Quantum free energy of a fourfold warped Mexican hat at T = 1/3

With ħ and Boltzmann's constant 1, H = (p_x² + p_y²)/2 + V on the whole plane, and V = −3x² − 3y² + (x² + y²)² + x²y². Bound F = −T ln Z, where Z = tr e^(−H/T).

Bounds are rounded outwards (lower ones down, upper ones up), and the gaps between them come from the printed numbers, unless stated otherwise.

Expanded, V = x⁴ + 3x²y² + y⁴ − 3x² − 3y².

Take a Gaussian state centred at 0 with covariances [3/7, 0; 0, 3/7] in position and [2/3, 0; 0, 2/3] in momentum. By Wick, ⟨x⁴⟩ = 27/49, ⟨x²y²⟩ = 9/49, ⟨y⁴⟩ = 27/49, ⟨x²⟩ = 3/7 and ⟨y²⟩ = 3/7, so ⟨H⟩ = 2/3 + 27/49 + 27/49 + 27/49 − 9/7 − 9/7 = −37/147. The covariances' product has eigenvalues (n + ½)² = 2/7, 2/7, and those Bose occupations give the entropy S = Σ[(n + 1)ln(n + 1) − n ln n] ≈ 0.3026. Any state has ⟨H⟩ − TS ≥ F (Gibbs–Bogoliubov), so F ≤ −0.3525.

Oscillator states |n,m⟩ of frequencies 5/4 and 5/4 have ⟨H⟩ = (24/25)n² + (48/25)nm + (24/25)m² + (29/200)n + (29/200)m − 67/200, whose lowest values are −0.335, 0.770, 0.770, 3.795, 3.795, 3.795. By Peierls's inequality their Boltzmann factors sum to at most Z, so all those with n, m ≤ 17 together give F ≤ −0.3583.

From below, V = (1/4)x² + (1/4)y² − 169/64 + P with P = (x² + y² − 13/8)² + (xy)² ≥ 0. Dropping P lowers every level, and leaves a harmonic well with floor −169/64 and ω² = 1/2, 1/2. The floor plus Σ T ln(2 sinh(ω/2T)), about −2.64063 + 0.31099 + 0.31099, gives F ≥ −2.0187.

Golden–Thompson, tr e^(A+B) ≤ tr e^A e^B, puts F above its classical value: Z ≤ (T/2π) ∫e^(−V/T). The first factor is 0.053052, and interval arithmetic puts the integral at most 1449.7, so F ≥ −1.4476.

Jensen's inequality for paths about their centroid (Feynman–Hibbs) smears V with variance 1/(12T) = 1/4 into x⁴ + 3x²y² + y⁴ − (3/4)x² − (3/4)y² − 15/16. The same formula then bounds Z from below, with an integral of at least 59.69, so F ≤ −0.3842.

Another split, picked for its gap in a larger basis, is V = 3x² + 3y² − 9 + P with P = (x² + y² − 3)² + (xy)². Now keep P, and let Π project on the harmonic well's states of few quanta. The levels of ΠHΠ bound F from above. Replacing P by the smaller PΠ(ΠPΠ)⁻¹ΠP (Bazley–Fox) bounds it from below, and changes only finitely many harmonic levels, so the rest sum exactly. Gaps are relative to the estimated mean energy above V's minimum, Δ ≈ 1.75.
quanta | states | F ≥ | F ≤ | gap/Δ | time
1 | 3 | −2.398 | 0.312 | 155% | <0.01 s
2 | 6 | −0.994 | −0.542 | 26% | <0.01 s
4 | 15 | −0.678 | −0.640 | 2.2% | <0.01 s
6 | 28 | −0.6657 | −0.6587 | 0.40% | <0.01 s
8 | 45 | −0.6642 | −0.6626 | 0.091% | <0.01 s
12 | 91 | −0.663709 | −0.663656 | 0.0030% | 0.03 s
16 | 153 | −0.6636961 | −0.6636943 | 0.00010% | 0.05 s
22 | 276 | −0.6636957 | −0.6636955 | 1.1×10⁻⁵% | 0.2 s
With 15 states the first levels lie in [−0.63, −0.59], [0.22, 0.29], [0.22, 0.29], [1.38, 1.48], [1.78, 1.95], [2.57, 2.73]. With the first split, 45 states would leave an unrounded gap of 15% of Δ. That split's harmonic bound beats the first row's lower bound.

These are the bounds on F over a range of temperatures, with each simple method's parameters chosen anew.
T | harmonic: F ≥ | classical: F ≥ | 276 states | Gaussian: F ≤ | Peierls: F ≤ | Hibbs: F ≤
2/3 | −2.400 | −1.510 | [−0.945, −0.944] | −0.529 | −0.600 | −0.834
1/3 | −2.019 | −1.448 | [−0.664, −0.663] | −0.352 | −0.358 | −0.384
1/6 | −1.936 | −1.612 | [−0.618, −0.617] | −0.334 | −0.337 | 0.052
1/12 | −1.928 | −1.809 | [−0.616, −0.615] | −0.334 | −0.337 | 3.622